# Superexchange as a rigorous lower bound: two C–N π bonds of the molecule C=NC=NN

The molecule C₂H₅N₃ (SMILES C=NC=NN, with its heavy atoms numbered from the left). Bond lengths in Å: C1–N2 1.26; C3–N4 1.28. We keep 4 electrons in 4 atom-centred combinations of RHF/6-31G orbitals, and freeze the other 34. They are 1 = p(C1), 2 = p(N2), 3 = p(C3), 4 = p(N4). Only the Coulomb integrals (pp|qq) are kept, and the mean field of the others is included in h.

H = Σ h_pq E_pq + ½ Σ (pq|rs) (E_pq E_rs − δ_qr E_ps), where E_pq = a†_p↑ a_q↑ + a†_p↓ a_q↓. It is defined by these rounded integrals, in units of 10 millihartree, with h_pq = h_qp and (pq|rs) = (qp|rs) = (rs|pq). Any others are zero.
h11 = −111, h22 = −143, h33 = −132, h44 = −117, h12 = −16, h13 = 1, h14 = 1, h23 = −14, h24 = 2, h34 = −17
(11|11) = 60, (11|22) = 35, (11|33) = 21, (11|44) = 15, (22|22) = 75, (22|33) = 33, (22|44) = 21, (33|33) = 60, (33|44) = 35, (44|44) = 73

Proved bounds are rounded outwards, and the gaps between them come from the printed numbers. Means, estimates and other approximate numbers below are rounded one at a time, so a list of them can miss its exact total in the last digit, and one that shows as zero may just be small. The bounds and gains that are used to compare choices come from unrounded coefficients, so a proof with rounded ones can differ from them. Choices that are combined are tuned again together, so their gains do not simply add.

The aim is to bound the lowest energy E of 4 electrons from below, starting from the limit of weak hopping. Write n_p = E_pp, T_pq = E_pq + E_qp and S_p for the spin in orbital p, with numbers in place of subscripts, as in T12.

## Charges, spins and hops

H = D − 16 T12 + T13 + T14 − 14 T23 + 2 T24 − 17 T34,
where D depends only on the occupations. It is Σ h_pp n_p, plus (pp|pp) for each doubly occupied orbital, plus (pp|qq) n_p n_q for each p < q.

Writing the occupations of orbitals 1 to 4 in a row, D is lowest for 1111, where it is −343. If the hops t T_pq between two singly occupied orbitals lead to occupations that are higher by Δ and Δ′, second-order perturbation theory lowers their singlet by J ≈ 2t²/Δ + 2t²/Δ′. That is Anderson's superexchange, which is an estimate and not a bound.

| hop | t | rise in D | estimated J |
| --- | --- | --- | --- |
| T12 | −16 | 39 (to 2011), 26 (to 0211) | 32.82 |
| T13 | 1 | 42 (to 2101), 36 (to 0121) | 0.10 |
| T14 | 1 | 51 (to 2110), 52 (to 0112) | 0.08 |
| T23 | −14 | 31 (to 1201), 38 (to 1021) | 22.96 |
| T24 | 2 | 46 (to 1210), 60 (to 1012) | 0.31 |
| T34 | −17 | 28 (to 1120), 35 (to 1102) | 37.16 |

## A trial state

H is small enough to diagonalize numerically, so we use the ground state to choose the total spin and up to six ways to pair the spins. Start from a spin state Φ with the occupations 1111, creating the electrons in the order of their orbitals. A bracket [pq] means that the spins of p and q are ↑↓ − ↓↑. Then mix in the hops, with amplitudes that are tuned between 0 and twice the estimate −t/Δ, and rounded:
Φ = 5[12][34] − [13][24]
X = 0.31 E12 + 0.43 E21 − 0.05 E13 − 0.04 E14 − 0.04 E41 + 0.29 E23 + 0.28 E32 − 0.07 E42 + 0.41 E34 + 0.34 E43
ψ = (1 + X + X²/2) Φ
Summing exactly over its determinants gives, for the main couplings and hops,
⟨S1·S2⟩ ≈ −0.53, ⟨S2·S3⟩ ≈ −0.10, ⟨S3·S4⟩ ≈ −0.53
⟨T12⟩ ≈ 1.52, ⟨T23⟩ ≈ 0.57, ⟨T34⟩ ≈ 1.54
The hops contribute −58.888 to its energy and the rest of H −327.982, both rounded up, so E ≤ −386.87.

## Completing the square on each hop

When orbitals p and q hold two electrons, T_pq connects only their singlet |s⟩ to |20⟩ and |02⟩, each with the amplitude √2. For any α, α′ > 0 take the vectors x = α|20⟩ + √2 t|s⟩ and y = α′|02⟩ + √2 t|s⟩. The nonnegative operator xx†/α + yy†/α′ is then that part of t T_pq, plus α|20⟩⟨20| + α′|02⟩⟨02| + J|s⟩⟨s|. When they hold one or three electrons, T_pq has the eigenvalues ±1, so t T_pq + |t| ≥ 0. Altogether,
t T_pq ≥ −F(n_p, n_q) − J |s⟩⟨s|, with J = 2t²/α + 2t²/α′,
where F(2, 0) = α, F(0, 2) = α′, F = |t| when n_p + n_q is odd, and F = 0 otherwise. On singly occupied orbitals |s⟩⟨s| = ¼ − S_p·S_q.

A larger α gives a smaller J, but it is taken from the energy of the ionic occupations, which mustn't sink below the rest. So α can be about Δ, less |t| for each other hop that the transfer leaves with an odd number of electrons, plus the spin energy that the transfer destroys. Occupations with two transfers limit the sum of two α, and at a fixed sum, Σ t²/α is least with each α in proportion to |t|. These values were tuned numerically, and each J is rounded up. To allow for rounding, the tuning for a proof keeps 1.5 millihartree to spare on all the occupations but those of Φ.

| hop | Σ of the sizes of the other hops at its ends | α | α′ | J |
| --- | --- | --- | --- | --- |
| T12 | 18 | 43 | 41 | 24.4 |
| T13 | 48 | 17 | 10 | 0.32 |
| T14 | 36 | 2.1 | 2 | 1.96 |
| T23 | 36 | 28 | 29 | 27.52 |
| T24 | 48 | 21 | 35 | 0.61 |
| T34 | 18 | 46 | 44 | 25.71 |

Now H is at least D − Σ F plus spin terms. These are −J/4 for each hop whose orbitals are both singly occupied, and the Heisenberg model
24.4 S1·S2 + 0.32 S1·S3 + 1.96 S1·S4 + 27.52 S2·S3 + 0.61 S2·S4 + 25.71 S3·S4

## Bounding the spins

Each S_p·S_q lies between −¾ and ¼, which gives about −60.39. But a spin can't satisfy all its couplings at once, so split the model into clusters and bound each whole. Three spins with the couplings a, b and c have their lowest doublet at −(a + b + c)/4 − ½ √(a² + b² + c² − ab − bc − ca), because adding (a + b + c)/4 leaves an operator whose square is constant on doublets. The formula for three spins also gives the lowest singlet of four spins, with a, b, c = J12 + J34, J13 + J24, J14 + J23 in terms of their couplings. Every level of four spins that isn't a singlet appears among the four states with one spin down.

- 24.4 S1·S2 + 0.32 S1·S3 + 1.96 S1·S4 + 27.52 S2·S3 + 0.61 S2·S4 + 25.71 S3·S4 has a, b, c = 50.11, 0.93, 29.48, so the lowest singlet is near −41.52, the lowest state with one spin down near −25.12 and the state with all spins up near 20.13. It is at least −41.52.

With −J/4 for each hop between lone spins, summed and rounded down, the spin terms in 1111 are at least −41.52 − 20.13 = −61.65.

## Checking the occupations

An empty or doubly occupied orbital has no spin, so it drops out of its clusters, and what is left of each is bounded in the same way, rounding down. What remains is a classical problem: to find the lowest total among the 19 ways to occupy the orbitals. The closest contenders are these.

| occupations | D − D(1111) | Σ F | spin terms, at least | total |
| --- | --- | --- | --- | --- |
| 1111 | 0 | 0 | −61.65 | −61.65 |
| 0211 | 26 | 59 | −25.72 | −58.72 |
| 1120 | 28 | 64 | −24.4 | −60.4 |
| 0202 | 55 | 115 | 0 | −60 |
| 0220 | 60 | 118 | 0 | −58 |
| 2020 | 61 | 120.1 | 0 | −59.1 |
| 2002 | 80 | 139 | 0 | −59 |

The other 12 have totals of at least −51.4. Hence E ≥ −343 − 61.65 = −404.65.

The lower bound is at most 17.78 below the upper bound. Evaluating each nonnegative part in ψ shows where that slack lies.

| part | slack |
| --- | --- |
| the squares for T12 | 2.62 |
| the squares for T23 | 5.07 |
| the squares for T34 | 2.55 |
| the squares for the weaker hops | 3.31 |
| the bounds on the spin terms | 0.44 |
| occupations whose total isn't the lowest | 3.80 |
| rounding of the total and of the rows above | −0.01 |

## Letting α depend on the other orbitals

A transfer can cost much less once other electrons have moved, and a single α has to respect the cheapest case. The least rise in D for each of the main hops between lone spins, first from 1111 and then from any occupations with one electron at each of its ends, is: T12, 26 and 20; T13, 36 and 14; T14, 51 and 23; T23, 31 and 3; T24, 46 and 24; T34, 28 and 22.

The other orbitals' occupations commute with T_pq, so its squares may depend on them. When they differ from those in 1111, use other values β and β′ in place of α and α′. The singlet then costs 2t²/β + 2t²/β′, and any excess over J, rounded up, becomes F(1, 1).

With everything optimized again and nothing rounded, the bound would be about −403.92 without any β. From there, using β for one hop would gain (computed, not proved): T12, 2.48; T13, 0.01; T14, 1.30; T23, 5.81; T24, 0.02; T34, 2.43. Doing it for all of these would gain 5.85. A hop can help with others though not alone, so start from all of them, and leave out each in turn, smallest gain first, if nine tenths of that total remains. Doing it for T23, and going through the proof again with rounded values, gives a bound of −401.83 (computed). That is a gain of only 2.82, less than half of the 5.85 above, so keep the first proof, which is simpler.

## Result

So −404.65 ≤ E ≤ −386.87 is proved for this Hamiltonian. The window is 17.78 wide (about 178 millihartree). Diagonalizing in floating point gives E ≈ −389.30, which isn't part of the proof.

# The same method for two C–N π bonds of the molecule C=NC=NN with its C1–N2 bond stretched to 1.45 Å

The molecule C₂H₅N₃ (SMILES C=NC=NN, with its heavy atoms numbered from the left), with its C1–N2 bond stretched from 1.26 to 1.45 Å. Bond lengths in Å: C3–N4 1.28. We keep 4 electrons in 4 atom-centred combinations of RHF/6-31G orbitals, and freeze the other 34. They are 1 = p(C1), 2 = p(N2), 3 = p(C3), 4 = p(N4). Only the Coulomb integrals (pp|qq) are kept, and the mean field of the others is included in h.

H = Σ h_pq E_pq + ½ Σ (pq|rs) (E_pq E_rs − δ_qr E_ps), where E_pq = a†_p↑ a_q↑ + a†_p↓ a_q↓. It is defined by these rounded integrals, in units of 10 millihartree, with h_pq = h_qp and (pq|rs) = (qp|rs) = (rs|pq). Any others are zero.
h11 = −106, h22 = −139, h33 = −130, h44 = −116, h12 = −12, h13 = 1, h14 = 1, h23 = −14, h24 = 2, h34 = −17
(11|11) = 58, (11|22) = 32, (11|33) = 20, (11|44) = 14, (22|22) = 73, (22|33) = 33, (22|44) = 21, (33|33) = 60, (33|44) = 35, (44|44) = 72

The aim is to bound the lowest energy E of 4 electrons from below, starting from the limit of weak hopping.

## Charges, spins and hops

H = D − 12 T12 + T13 + T14 − 14 T23 + 2 T24 − 17 T34,
where D depends only on the occupations. It is Σ h_pp n_p, plus (pp|pp) for each doubly occupied orbital, plus (pp|qq) n_p n_q for each p < q.

Writing the occupations of orbitals 1 to 4 in a row, D is lowest for 1111, where it is −336.

| hop | t | rise in D | estimated J |
| --- | --- | --- | --- |
| T12 | −12 | 39 (to 2011), 28 (to 0211) | 17.67 |
| T13 | 1 | 40 (to 2101), 38 (to 0121) | 0.10 |
| T14 | 1 | 50 (to 2110), 52 (to 0112) | 0.08 |
| T23 | −14 | 29 (to 1201), 38 (to 1021) | 23.83 |
| T24 | 2 | 45 (to 1210), 58 (to 1012) | 0.32 |
| T34 | −17 | 29 (to 1120), 33 (to 1102) | 37.45 |

## A trial state

H is small enough to diagonalize numerically, so we use the ground state to choose the total spin and up to six ways to pair the spins. Start from a spin state Φ with the occupations 1111, creating the electrons in the order of their orbitals. A bracket [pq] means that the spins of p and q are ↑↓ − ↓↑. Then mix in the hops, with amplitudes that are tuned between 0 and twice the estimate −t/Δ, and rounded:
Φ = 5[12][34] − [13][24]
X = 0.26 E12 + 0.36 E21 − 0.05 E13 − 0.04 E14 − 0.04 E41 + 0.32 E23 + 0.29 E32 − 0.07 E42 + 0.41 E34 + 0.37 E43
ψ = (1 + X + X²/2) Φ
Summing exactly over its determinants gives, for the main couplings and hops,
⟨S1·S2⟩ ≈ −0.55, ⟨S2·S3⟩ ≈ −0.11, ⟨S3·S4⟩ ≈ −0.51
⟨T12⟩ ≈ 1.38, ⟨T23⟩ ≈ 0.62, ⟨T34⟩ ≈ 1.56
The hops contribute −52.314 to its energy and the rest of H −321.607, both rounded up, so E ≤ −373.92.

## Completing the square on each hop

These values were tuned numerically, and each J is rounded up.

| hop | Σ of the sizes of the other hops at its ends | α | α′ | J |
| --- | --- | --- | --- | --- |
| T12 | 18 | 34 | 31 | 17.77 |
| T13 | 44 | 17 | 12 | 0.29 |
| T14 | 32 | 2.2 | 2.1 | 1.87 |
| T23 | 32 | 29 | 31 | 26.17 |
| T24 | 44 | 25 | 34 | 0.56 |
| T34 | 18 | 47 | 44 | 25.44 |

Now H is at least D − Σ F plus spin terms. These are −J/4 for each hop whose orbitals are both singly occupied, and the Heisenberg model
17.77 S1·S2 + 0.29 S1·S3 + 1.87 S1·S4 + 26.17 S2·S3 + 0.56 S2·S4 + 25.44 S3·S4

## Bounding the spins

Each S_p·S_q lies between −¾ and ¼, which gives about −54.08. But a spin can't satisfy all its couplings at once, so split the model into clusters and bound each whole.

- 17.77 S1·S2 + 0.29 S1·S3 + 1.87 S1·S4 + 26.17 S2·S3 + 0.56 S2·S4 + 25.44 S3·S4 has a, b, c = 43.21, 0.85, 28.04, so the lowest singlet is near −36.61, the lowest state with one spin down near −23.73 and the state with all spins up near 18.03. It is at least −36.62.

With −J/4 for each hop between lone spins, summed and rounded down, the spin terms in 1111 are at least −36.62 − 18.03 = −54.65.

## Checking the occupations

What remains is a classical problem: to find the lowest total among the 19 ways to occupy the orbitals. The closest contenders are these.

| occupations | D − D(1111) | Σ F | spin terms, at least | total |
| --- | --- | --- | --- | --- |
| 1111 | 0 | 0 | −54.65 | −54.65 |
| 1120 | 29 | 65 | −17.78 | −53.78 |
| 0202 | 55 | 106.1 | 0 | −51.1 |
| 2020 | 62 | 114.2 | 0 | −52.2 |
| 0220 | 63 | 115 | 0 | −52 |
| 2002 | 78 | 129 | 0 | −51 |

The other 13 have totals of at least −46.78. Hence E ≥ −336 − 54.65 = −390.65.

The lower bound is at most 16.73 below the upper bound.

| part | slack |
| --- | --- |
| the squares for T12 | 2.64 |
| the squares for T23 | 4.43 |
| the squares for T34 | 1.98 |
| the squares for the weaker hops | 3.27 |
| the bounds on the spin terms | 0.53 |
| occupations whose total isn't the lowest | 3.88 |

## Letting α depend on the other orbitals

The least rise in D for each of the main hops between lone spins, first from 1111 and then from any occupations with one electron at each of its ends, is: T12, 28 and 22; T13, 38 and 18; T14, 50 and 24; T23, 29 and 3; T24, 45 and 25; T34, 29 and 23.

The other orbitals' occupations commute with T_pq, so its squares may depend on them. When they differ from those in 1111, use other values β and β′ in place of α and α′.

With everything optimized again and nothing rounded, the bound would be about −389.63 without any β. From there, using β for one hop would gain (computed, not proved): T12, 2.76; T13, 0.01; T14, 1.29; T23, 6.09; T24, 0.01; T34, 2.77. Doing it for all of these would gain 6.13. A hop can help with others though not alone, so start from all of them, and leave out each in turn, smallest gain first, if nine tenths of that total remains. Do it for T23.

| hop | α | α′ | J | β, β′ and F(1, 1) |
| --- | --- | --- | --- | --- |
| T12 | 42 | 31 | 16.15 | none |
| T13 | 12 | 12 | 0.34 | none |
| T14 | 9.6 | 10 | 0.41 | none |
| T23 | 44 | 53 | 16.31 | 13, 14, 41.85 |
| T24 | 24 | 24 | 0.67 | none |
| T34 | 42 | 46 | 26.33 | none |

The clusters become
- 16.15 S1·S2 + 0.34 S1·S3 + 0.41 S1·S4 + 16.31 S2·S3 + 0.67 S2·S4 + 26.33 S3·S4 has a, b, c = 42.48, 1.01, 16.72, so the lowest singlet is near −33.18, the lowest state with one spin down near −19.09 and the state with all spins up near 15.05. It is at least −33.19.

With −J/4 for each hop between lone spins, summed and rounded down, the spin terms in 1111 are at least −33.19 − 15.06 = −48.25.

| occupations | D − D(1111) | Σ F | spin terms, at least | total |
| --- | --- | --- | --- | --- |
| 1111 | 0 | 0 | −48.25 | −48.25 |
| 0211 | 28 | 49 | −26.34 | −47.34 |
| 1120 | 29 | 60 | −16.16 | −47.16 |
| 1201 | 29 | 76 | −0.42 | −47.42 |
| 1102 | 33 | 64 | −16.16 | −47.16 |
| 1021 | 38 | 85 | −0.42 | −47.42 |
| 2011 | 39 | 60 | −26.34 | −47.34 |
| 2110 | 50 | 83.45 | −16.32 | −49.77 |
| 0112 | 52 | 83.85 | −16.32 | −48.17 |
| 0220 | 63 | 109 | 0 | −46 |

The other 9 have totals of at least −46. Hence E ≥ −336 − 49.77 = −385.77.

The lower bound is at most 11.85 below the upper bound.

| part | slack |
| --- | --- |
| the squares for T12 | 1.87 |
| the squares for T23 | 2.19 |
| the squares for T34 | 2.20 |
| the squares for the weaker hops | 2.83 |
| the bounds on the spin terms | 0.01 |
| occupations whose total isn't the lowest | 2.74 |
| rounding of the total and of the rows above | 0.01 |

## Result

So −385.77 ≤ E ≤ −373.92 is proved for this Hamiltonian. The window is 11.85 wide (about 119 millihartree). Diagonalizing in floating point gives E ≈ −375.65, which isn't part of the proof.

# The same method for two C–N π bonds of the molecule C=NC=NN with its C1–N2 bond stretched to 1.75 Å

The molecule C₂H₅N₃ (SMILES C=NC=NN, with its heavy atoms numbered from the left), with its C1–N2 bond stretched from 1.26 to 1.75 Å. Bond lengths in Å: C3–N4 1.28. We keep 4 electrons in 4 atom-centred combinations of RHF/6-31G orbitals, and freeze the other 34. They are 1 = p(C1), 2 = p(N2), 3 = p(C3), 4 = p(N4). Only the Coulomb integrals (pp|qq) are kept, and the mean field of the others is included in h.

H = Σ h_pq E_pq + ½ Σ (pq|rs) (E_pq E_rs − δ_qr E_ps), where E_pq = a†_p↑ a_q↑ + a†_p↓ a_q↓. It is defined by these rounded integrals, in units of 10 millihartree, with h_pq = h_qp and (pq|rs) = (qp|rs) = (rs|pq). Any others are zero.
h11 = −99, h22 = −135, h33 = −129, h44 = −116, h12 = −7, h13 = 1, h14 = 2, h23 = −14, h24 = 2, h34 = −17
(11|11) = 56, (11|22) = 28, (11|33) = 19, (11|44) = 14, (22|22) = 71, (22|33) = 33, (22|44) = 21, (33|33) = 61, (33|44) = 35, (44|44) = 72

The aim is to bound the lowest energy E of 4 electrons from below, starting from the limit of weak hopping.

## Charges, spins and hops

H = D − 7 T12 + T13 + 2 T14 − 14 T23 + 2 T24 − 17 T34,
where D depends only on the occupations. It is Σ h_pp n_p, plus (pp|pp) for each doubly occupied orbital, plus (pp|qq) n_p n_q for each p < q.

Writing the occupations of orbitals 1 to 4 in a row, D is lowest for 1111, where it is −329.

| hop | t | rise in D | estimated J |
| --- | --- | --- | --- |
| T12 | −7 | 43 (to 2011), 28 (to 0211) | 5.78 |
| T13 | 1 | 41 (to 2101), 38 (to 0121) | 0.10 |
| T14 | 2 | 50 (to 2110), 50 (to 0112) | 0.32 |
| T23 | −14 | 27 (to 1201), 39 (to 1021) | 24.57 |
| T24 | 2 | 43 (to 1210), 58 (to 1012) | 0.32 |
| T34 | −17 | 30 (to 1120), 33 (to 1102) | 36.78 |

## A trial state

H is small enough to diagonalize numerically, so we use the ground state to choose the total spin and up to six ways to pair the spins. Start from a spin state Φ with the occupations 1111, creating the electrons in the order of their orbitals. A bracket [pq] means that the spins of p and q are ↑↓ − ↓↑. Then mix in the hops, with amplitudes that are tuned between 0 and twice the estimate −t/Δ, and rounded:
Φ = 10[12][34] − 3[13][24]
X = 0.16 E12 + 0.26 E21 − 0.05 E13 − 0.07 E14 − 0.08 E41 + 0.37 E23 + 0.3 E32 − 0.07 E42 + 0.43 E34 + 0.38 E43
ψ = (1 + X + X²/2) Φ
Summing exactly over its determinants gives, for the main couplings and hops,
⟨S1·S2⟩ ≈ −0.55, ⟨S2·S3⟩ ≈ −0.19, ⟨S3·S4⟩ ≈ −0.46
⟨T12⟩ ≈ 1.03, ⟨T23⟩ ≈ 0.83, ⟨T34⟩ ≈ 1.51
The hops contribute −45.45 to its energy and the rest of H −315.66, both rounded up, so E ≤ −361.11.

## Completing the square on each hop

These values were tuned numerically, and each J is rounded up.

| hop | Σ of the sizes of the other hops at its ends | α | α′ | J |
| --- | --- | --- | --- | --- |
| T12 | 19 | 22 | 18 | 9.9 |
| T13 | 40 | 20 | 14 | 0.25 |
| T14 | 27 | 5.3 | 4.5 | 3.29 |
| T23 | 27 | 31 | 37 | 23.24 |
| T24 | 40 | 29 | 41 | 0.48 |
| T34 | 19 | 47 | 44 | 25.44 |

Now H is at least D − Σ F plus spin terms. These are −J/4 for each hop whose orbitals are both singly occupied, and the Heisenberg model
9.9 S1·S2 + 0.25 S1·S3 + 3.29 S1·S4 + 23.24 S2·S3 + 0.48 S2·S4 + 25.44 S3·S4

## Bounding the spins

Each S_p·S_q lies between −¾ and ¼, which gives about −46.95. But a spin can't satisfy all its couplings at once, so split the model into clusters and bound each whole.

- 9.9 S1·S2 + 0.25 S1·S3 + 3.29 S1·S4 + 23.24 S2·S3 + 0.48 S2·S4 + 25.44 S3·S4 has a, b, c = 35.34, 0.73, 26.53, so the lowest singlet is near −31.23, the lowest state with one spin down near −22.35 and the state with all spins up near 15.65. It is at least −31.23.

With −J/4 for each hop between lone spins, summed and rounded down, the spin terms in 1111 are at least −31.23 − 15.65 = −46.88.

## Checking the occupations

What remains is a classical problem: to find the lowest total among the 19 ways to occupy the orbitals. The closest contenders are these.

| occupations | D − D(1111) | Σ F | spin terms, at least | total |
| --- | --- | --- | --- | --- |
| 1111 | 0 | 0 | −46.88 | −46.88 |
| 1120 | 30 | 66 | −9.91 | −45.91 |
| 0202 | 54 | 97.5 | 0 | −43.5 |
| 0220 | 65 | 108 | 0 | −43 |
| 2020 | 66 | 111.3 | 0 | −45.3 |
| 2002 | 83 | 127 | 0 | −44 |

The other 13 have totals of at least −39.91. Hence E ≥ −329 − 46.88 = −375.88.

The lower bound is at most 14.77 below the upper bound.

| part | slack |
| --- | --- |
| the squares for T12 | 2.63 |
| the squares for T23 | 3.08 |
| the squares for T34 | 1.65 |
| the squares for the weaker hops | 3.63 |
| the bounds on the spin terms | 0.21 |
| occupations whose total isn't the lowest | 3.56 |
| rounding of the total and of the rows above | 0.01 |

## Letting α depend on the other orbitals

The least rise in D for each of the main hops between lone spins, first from 1111 and then from any occupations with one electron at each of its ends, is: T12, 28 and 21; T13, 38 and 22; T14, 50 and 27; T23, 27 and 4; T24, 43 and 27; T34, 30 and 23.

The other orbitals' occupations commute with T_pq, so its squares may depend on them. When they differ from those in 1111, use other values β and β′ in place of α and α′.

With everything optimized again and nothing rounded, the bound would be about −375.07 without any β. From there, using β for one hop would gain (computed, not proved): T12, 2.94; T13, 0.00; T14, 2.24; T23, 6.10; T24, 0.00; T34, 3.12. Doing it for all of these would gain 6.32. A hop can help with others though not alone, so start from all of them, and leave out each in turn, smallest gain first, if nine tenths of that total remains. Do it for T23.

| hop | α | α′ | J | β, β′ and F(1, 1) |
| --- | --- | --- | --- | --- |
| T12 | 38 | 23 | 6.84 | none |
| T13 | 12 | 12 | 0.34 | none |
| T14 | 8.6 | 8.6 | 1.87 | none |
| T23 | 38 | 50 | 18.16 | 14, 14, 37.84 |
| T24 | 24 | 24 | 0.67 | none |
| T34 | 44 | 47 | 25.44 | none |

The clusters become
- 6.84 S1·S2 + 0.34 S1·S3 + 1.87 S1·S4 + 18.16 S2·S3 + 0.67 S2·S4 + 25.44 S3·S4 has a, b, c = 32.28, 1.01, 20.03, so the lowest singlet is near −26.98, the lowest state with one spin down near −20.60 and the state with all spins up near 13.33. It is at least −26.98.

With −J/4 for each hop between lone spins, summed and rounded down, the spin terms in 1111 are at least −26.98 − 13.33 = −40.31.

| occupations | D − D(1111) | Σ F | spin terms, at least | total |
| --- | --- | --- | --- | --- |
| 1111 | 0 | 0 | −40.31 | −40.31 |
| 1201 | 27 | 65 | −1.88 | −39.88 |
| 0211 | 28 | 42 | −25.44 | −39.44 |
| 1120 | 30 | 63 | −6.84 | −39.84 |
| 1102 | 33 | 66 | −6.84 | −39.84 |
| 1021 | 39 | 77 | −1.88 | −39.88 |
| 2011 | 43 | 57 | −25.44 | −39.44 |
| 2110 and one more with the same numbers | 50 | 73.44 | −18.16 | −41.6 |
| 0202 | 54 | 92.6 | 0 | −38.6 |
| 2020 | 66 | 104.6 | 0 | −38.6 |

The other 8 have totals of at least −38. Hence E ≥ −329 − 41.6 = −370.6.

The lower bound is at most 9.49 below the upper bound.

| part | slack |
| --- | --- |
| the squares for T12 | 1.03 |
| the squares for T23 | 1.79 |
| the squares for T34 | 1.58 |
| the squares for the weaker hops | 2.72 |
| the bounds on the spin terms | 0.02 |
| occupations whose total isn't the lowest | 2.35 |

## Result

So −370.60 ≤ E ≤ −361.11 is proved for this Hamiltonian. The window is 9.49 wide (about 95 millihartree). Diagonalizing in floating point gives E ≈ −362.06, which isn't part of the proof.